A local average in the hard-core lattice gas on the CdSO₄ net with two types of bond

The infinite CdSO₄ net has sites A and B in each cell (x,y,z). With a bare letter meaning cell 0, the bonds of type 1 are the translates of A–A(0,1,0), A–B and A–B(0,0,−1); those of type 2 are the translates of B–B(1,0,0). Each site holds n = 0 or 1 particles. The Boltzmann weight has a factor (1 − nᵢnⱼ) for each bond of type 1, 10^(nᵢnⱼ) for each bond of type 2 and (1/8)^nᵢ for each site. Bound ⟨nᵢ⟩ on site B, averaged over the lattice's symmetries, in any periodic Gibbs state.

Bounds are rounded outwards (lower ones down, upper ones up), and the gaps between them come from the printed numbers.

Averaging over lattice symmetries keeps a state Gibbs. In a Gibbs state any finite set of free sites has Boltzmann probabilities given its boundary (the Dobrushin–Lanford–Ruelle equations), but the boundary's distribution is unknown. So any quantity's average lies between its least and greatest conditional mean, and terms that average to zero by symmetry may be added to it first. The tables give these conditional means, with one boundary state for each distinct row of means, and in each ⟨X⟩ is the wanted average. Boundary states that break an exclusion, or leave the free sites no allowed state, cannot occur and are left out.

Let site 0 = B be free, with the boundary 1 = A, 2 = A(0,0,1), 3 = B(1,0,0), 4 = B(−1,0,0). Take X = n₀ and Y = (n₃ + n₄)/2. By symmetry ⟨X⟩ = ⟨Y⟩.
boundary | odds 0:1 | X | Y | X − (X − Y) | X + (17/6)(X − Y)
0000 | 8:1 | 1/9 | 0 | 0 | 0.426
0001 | 4:5 | 5/9 | 1/2 | 0.500 | 0.713
0011 | 2:25 | 25/27 | 1 | 1.000 | 58/81
0100 | 1:0 | 0 | 0 | 0 | 0
0101 | 1:0 | 0 | 1/2 | 0.500 | −1.417
0111 | 1:0 | 0 | 1 | 1.000 | −2.833
X − (X − Y) is least at 0000 and 0100, so ⟨X⟩ ≥ 0. X + (17/6)(X − Y) is greatest at 0011, so ⟨X⟩ ≤ 58/81.

Let sites 0 = B(0,0,−1) and 1 = A be free, with the boundary 2 = A(0,0,−1), 3 = B(1,0,−1), 4 = B(−1,0,−1), 5 = A(0,1,0), 6 = A(0,−1,0), 7 = B. Take X = n₀, Y = (n₃ + n₄)/2, V = n₁ and W = n₂. By symmetry ⟨X⟩ = ⟨Y⟩ and ⟨V⟩ = ⟨W⟩.
boundary | odds 00:01:10 | X | Y | V | W | X − (1/7)(V − W) | X + (17/6)(X − Y) − (5/7)(V − W)
000000 | 8:1:1 | 1/10 | 0 | 1/10 | 0 | 3/35 | 0.312
000001 | 8:0:1 | 1/9 | 0 | 0 | 0 | 0.111 | 0.426
001000 | 8:1:10 | 10/19 | 1/2 | 1/19 | 0 | 0.519 | 0.563
001001 | 4:0:5 | 5/9 | 1/2 | 0 | 0 | 0.556 | 0.713
011000 | 8:1:100 | 100/109 | 1 | 1/109 | 0 | 0.916 | 0.677
011001 | 2:0:25 | 25/27 | 1 | 0 | 0 | 0.926 | 58/81
100000 | 8:1:0 | 0 | 0 | 1/9 | 1 | 0.127 | 0.635
100001 | 1:0:0 | 0 | 0 | 0 | 1 | 0.143 | 0.714
101000 | 8:1:0 | 0 | 1/2 | 1/9 | 1 | 0.127 | −0.782
101001 | 1:0:0 | 0 | 1/2 | 0 | 1 | 0.143 | −0.702
111000 | 8:1:0 | 0 | 1 | 1/9 | 1 | 0.127 | −2.198
111001 | 1:0:0 | 0 | 1 | 0 | 1 | 0.143 | −2.119
X − (1/7)(V − W) is least at 000000, so ⟨X⟩ ≥ 3/35. X + (17/6)(X − Y) − (5/7)(V − W) is greatest at 011001, so ⟨X⟩ ≤ 58/81.

Using every such identity gives a linear program for the boundary states' probabilities. Each row below adds one set of free sites, which replaces any that it contains. Gaps are relative to |⟨nᵢ⟩|, which is 0.599 at the last row's midpoint.
region added | unknowns | ⟨nᵢ⟩ ≥ | ⟨nᵢ⟩ ≤ | gap | time
each single site | 18 | 0.088 | 0.715 | 105% | 0.01 s
B, B(1,0,0) | 33 | 0.206 | 0.689 | 81% | 0.01 s
B(0,0,−1), A | 60 | 0.546 | 0.653 | 18% | 0.02 s
A, A(0,1,0) | 84 | 0.546 | 0.653 | 18% | 0.03 s
B, B(1,0,0), B(2,0,0) | 144 | 0.550 | 0.634 | 14% | 0.04 s
B(0,0,−1), A, B | 180 | 0.564 | 0.628 | 11% | 0.05 s
B, B(1,0,0), B(2,0,0), B(3,0,0) | 384 | 0.571 | 0.621 | 8.3% | 0.1 s
B(−1,0,−1), B(0,0,−1), B(−1,0,0), A, B | 1,128 | 0.583 | 0.616 | 5.5% | 2 s
B(0,0,−1), B(1,0,−1), A, B, A(1,0,0), B(1,0,0) | 1,024 | 0.583 | 0.615 | 5.3% | 0.9 s

In row 6, the range is [0.000, 0.819] from one region and its own symmetries alone, [0.243, 0.673] with identities between single sites and [0.558, 0.640] with those between pairs. With the weight 10^(nᵢnⱼ) changed to w^(nᵢnⱼ), row 6 gives [0.161, 0.178] at w = 4, [0.245, 0.288] at w = 6 and [0.923, 0.953] at w = 20.